Casimir bounds for Mn₁₅ as a polyhedron of 14 triangles and 6 quadrilaterals

All 15 sites are Mn²⁺ (s = 5/2). H = Σ J Sᵢ·Sⱼ over 33 bonds (model values, cm⁻¹):
J = 6 on 3–4, 3–8, 4–5, 5–13, 7–8, 7–13, 10–11, 10–14, 11–14
J = 3 on the path 11–12–…–15, 1–2, 1–3, 1–5, 1–6, 2–3, 2–6, 2–7, 4–9, 4–10, 4–15, 5–6, 6–7, 8–9, 8–11, 8–12, 9–10, 9–11, 10–15, 12–14, 13–15
Bound E₀, the lowest of its 4.7×10¹¹ energies, by splitting H into solvable pieces.

Bounds, including those in the coupled state's steps, are rounded outwards (lower ones down, upper ones up). Gaps, the slack and its shares come from the printed numbers.

If H is a sum of pieces, E₀ is at least the sum of their lowest eigenvalues. S(A) sums the spins on the sites A, so S(A)² = Σ s(s+1) + 2Σ Sᵢ·Sⱼ. Two such spins of sizes a and b, coupled to c (written a ⊗ b → c), have S(A)·S(B) = [c(c+1) − a(a+1) − b(b+1)]/2. Images are under the 6 symmetries generated by (2 6)(3 5)(8 13)(9 15)(11 14) and (1 2)(4 8)(5 7)(10 11)(12 15).

Minimizing each bond, E₀ ≥ −24×3×(5/2)×(5/2 + 1) − 9×6×(5/2)×(5/2 + 1) = −1102.5. That would need S₄·S(3,5,9,10,15) = −5×8.75 = −43.75, below its minimum −33.75.

A star is a site with some of its neighbours. A linear program shares the couplings among stars:
  3 S₁₀·S(4,9,11,14,15) ≥ −3×(5/2)×(25/2 + 1) = −101.25; likewise S₁₁·S(8,9,10,12,14) and S₁₄·S(10,11,12,13,15)
  3 S₃·S(1,2,4,8) ≥ −3×(5/2)×(10 + 1) = −82.5; likewise S₅·S(1,4,6,13) and S₇·S(2,6,8,13)
  3 S₄·S(3,5,9,15) ≥ −3×(5/2)×(10 + 1) = −82.5; likewise S₈·S(3,7,9,12) and S₁₃·S(5,7,12,15)
  1.5 S₁·S(2,6) ≥ −1.5×(5/2)×(5 + 1) = −22.5; likewise S₂·S(1,6) and S₆·S(1,2)
Pairs in several pieces get their full J: 2×1.5 = 3 on 1–2; 2×3 = 6 on 3–4, 10–11 (and pairs equivalent by symmetry). So E₀ ≥ −3×101.25 − 3×82.5 − 3×82.5 − 3×22.5 = −866.25. No weights do better: ⟨Sᵢ·Sⱼ⟩ = −7.5 on 1–2, 3–4, 10–11; −6.25 on 1–3, 4–9, 4–10, 9–10 (and images) obeys all such inequalities at this energy. But it makes S(1,2,6)² = 26.25 + 2×(−3×7.5) = −18.75, below its minimum 0.75.

Adding triangles:
  1.5 S₄·S(3,5,9) ≥ −1.5×(5/2)×(15/2 + 1) = −31.875 [6 images]
  1.5 S(1,2,3)² ≥ 1.5×(1/2)×(3/2) = 1.125; likewise S(1,5,6)² and S(2,6,7)²
  3 S₃·S(4,8) ≥ −3×(5/2)×(5 + 1) = −45; likewise S₅·S(4,13) and S₇·S(8,13)
  0.75 S(4,9,10)² ≥ 0.75×(1/2)×(3/2) = 0.5625; likewise S(4,10,15)², S(8,9,11)², S(8,11,12)², S(12,13,14)² and S(13,14,15)²
  0.75 S(9,10,11)² ≥ 0.75×(1/2)×(3/2) = 0.5625; likewise S(10,14,15)² and S(11,12,14)²
  2.25 S(10,11,14)² ≥ 2.25×(1/2)×(3/2) = 1.6875
Pairs in several pieces get their full J: 3 + 2×1.5 = 6 on 3–4; 2×1.5 = 3 on 4–9, 4–10, 9–10; 4.5 + 1.5 = 6 on 10–11 (and pairs equivalent by symmetry). Subtract the squares' s(s+1) terms, 40.5×8.75 = 354.375. So E₀ ≥ −6×31.875 + 3×1.125 − 3×45 + 6×0.5625 + 3×0.5625 + 1.6875 − 354.375 = −670.5. Bicliques such as S(1,2)·S(3,6) gain nothing.

Any state's mean energy bounds E₀ from above. A collinear state with 2, 4, 6, 8, 10, 11, 13 down frustrates 1–3, 1–5, 2–6, 4–10, 8–11, 10–11, 12–14, 14–15 and gives −8×37.5 − 17×18.75 + 7×18.75 + 37.5 = −450. In a coupled state Sᵢ acts as gᵢS(A) (projection theorem), with g = 1 at first. Joining A to B adds the energy K times the product S(A)·S(B), where K = Σ J gᵢgⱼ over the bonds between them:
  Align S(2,6) to 5: g = 1/2, inner bonds 3×6.25 = 18.75.
  Align S(3,5,9) to 15/2: g = 1/3.
  Align S(7,12) to 5: g = 1/2.
  Align S(8,13) to 5: g = 1/2.
  S₁₀ with S₁₄, 5/2 ⊗ 5/2 → 3: product (12 − 8.75 − 8.75)/2 = −2.75, K = 6, energy −16.5; g scales by 1/2 and 1/2.
  S(10,14) with S₁₁, 3 ⊗ 5/2 → 1/2: product (0.75 − 12 − 8.75)/2 = −10, K = 2×6×(1/2) = 6, energy −60; g scales by (12 − 10)/0.75 = 8/3 and −5/3.
  S₁ with S(2,6), 5/2 ⊗ 5 → 9/2: product (24.75 − 8.75 − 30)/2 = −7, K = 2×3×(1/2) = 3, energy −21; g scales by (8.75 − 7)/24.75 = 7/99 and 92/99.
  S(10,11,14) with S₁₅, 1/2 ⊗ 5/2 → 2: product (6 − 0.75 − 8.75)/2 = −1.75, K = 2×3×(4/3) = 8, energy −14; g scales by (0.75 − 1.75)/6 = −1/6 and 7/6.
  S(3,5,9) with S(10,11,14,15), 15/2 ⊗ 2 → 19/2: product (99.75 − 63.75 − 6)/2 = 15, K = 3×(−2/9)×(1/3) + 3×(5/18)×(1/3) = 1/18, energy 5/6; g scales by (63.75 + 15)/99.75 = 15/19 and 4/19.
  S(1,2,6) with S(8,13), 9/2 ⊗ 5 → 19/2: product (99.75 − 24.75 − 30)/2 = 22.5, K = 0, energy 0; g scales by (24.75 + 22.5)/99.75 = 9/19 and 10/19.
  S(3,5,9,10,11,14,15) with S₄, 19/2 ⊗ 5/2 → 7: product (56 − 99.75 − 8.75)/2 = −26.25, K = 2×6×(5/19) + 3×(5/19) + 3×(−8/171) + 3×(14/57) = 259/57, energy −9065/76; g scales by (99.75 − 26.25)/56 = 21/16 and −5/16.
  S(3,4,5,9,10,11,14,15) with S(7,12), 7 ⊗ 5 → 12: product (156 − 56 − 30)/2 = 35, K = 3×(35/456)×(1/2) + 3×(−7/114)×(1/2) = 7/304, energy 245/304; g scales by (56 + 35)/156 = 7/12 and 5/12.
  S(1,2,6,8,13) with S(3,4,5,7,9,10,11,12,14,15), 19/2 ⊗ 12 → 5/2: product (8.75 − 99.75 − 156)/2 = −123.5, K > 2.51936, energy < −311.14.
So E₀ ≤ 18.75 − 16.5 − 60 − 21 − 14 + 5/6 − 9065/76 + 245/304 − 311.14 < −521.52, with S = 5/2.

method | certified E₀ | relative gap to −539.74
33 bonds | ≥ −1102.50 | 104%
+ 255 stars | ≥ −866.25 | 60%
+ 14 triangles | ≥ −670.50 | 24%
+ 21 bicliques | ≥ −670.50 | 24%
+ mixtures of S(A)², S(B)², S(A)·S(B) on pairs, ≤ 6 connected sites, stars or bicliques (0.8 s) | ≥ −589.05 | 9.1%
SDP, ⟨O†O⟩ ≥ 0 for O linear in the spins (25 moments, <0.1 s) | ≥ −676.87 | 25%
SDP, O quadratic (1035 moments, 2 s) | ≥ −552.54 | 2.4%
collinear | ≤ −450.00 | 17%
coupled | ≤ −521.52 | 3.4%
matrix-product state (80 multiplets kept, S = 7/2, 18 s) | ≤ −539.74 | 0

Uncertified ⟨Sᵢ·Sⱼ⟩, averaged over images, in the matrix-product state (coupled state in brackets): −1.98 (−0.25) on 1–2, −3.61 (−3.99) on 1–3, −6.75 (−6.74) on 3–4, −6.16 (−6.59) on 4–9, −0.70 (0.31) on 4–10, −1.26 (−0.69) on 9–10, −4.10 (−4.25) on 10–11. The last split's slack, −539.74 + 670.5 = 130.76, divides among its pieces by how far their means in that state (from unrounded correlations) exceed their minima:
piece | mean | minimum | share with images
0.75 S(4,9,10)² | 7.5 | 0.5625 | 32%
1.5 S(1,2,3)² | 11.8 | 1.125 | 24%
0.75 S(9,10,11)² | 9.8 | 0.5625 | 21%
1.5 S₄·S(3,5,9) | −29.5 | −31.875 | 11%
3 S₃·S(4,8) | −40.5 | −45 | 10%
2.25 S(10,11,14)² | 3.8 | 1.6875 | 2%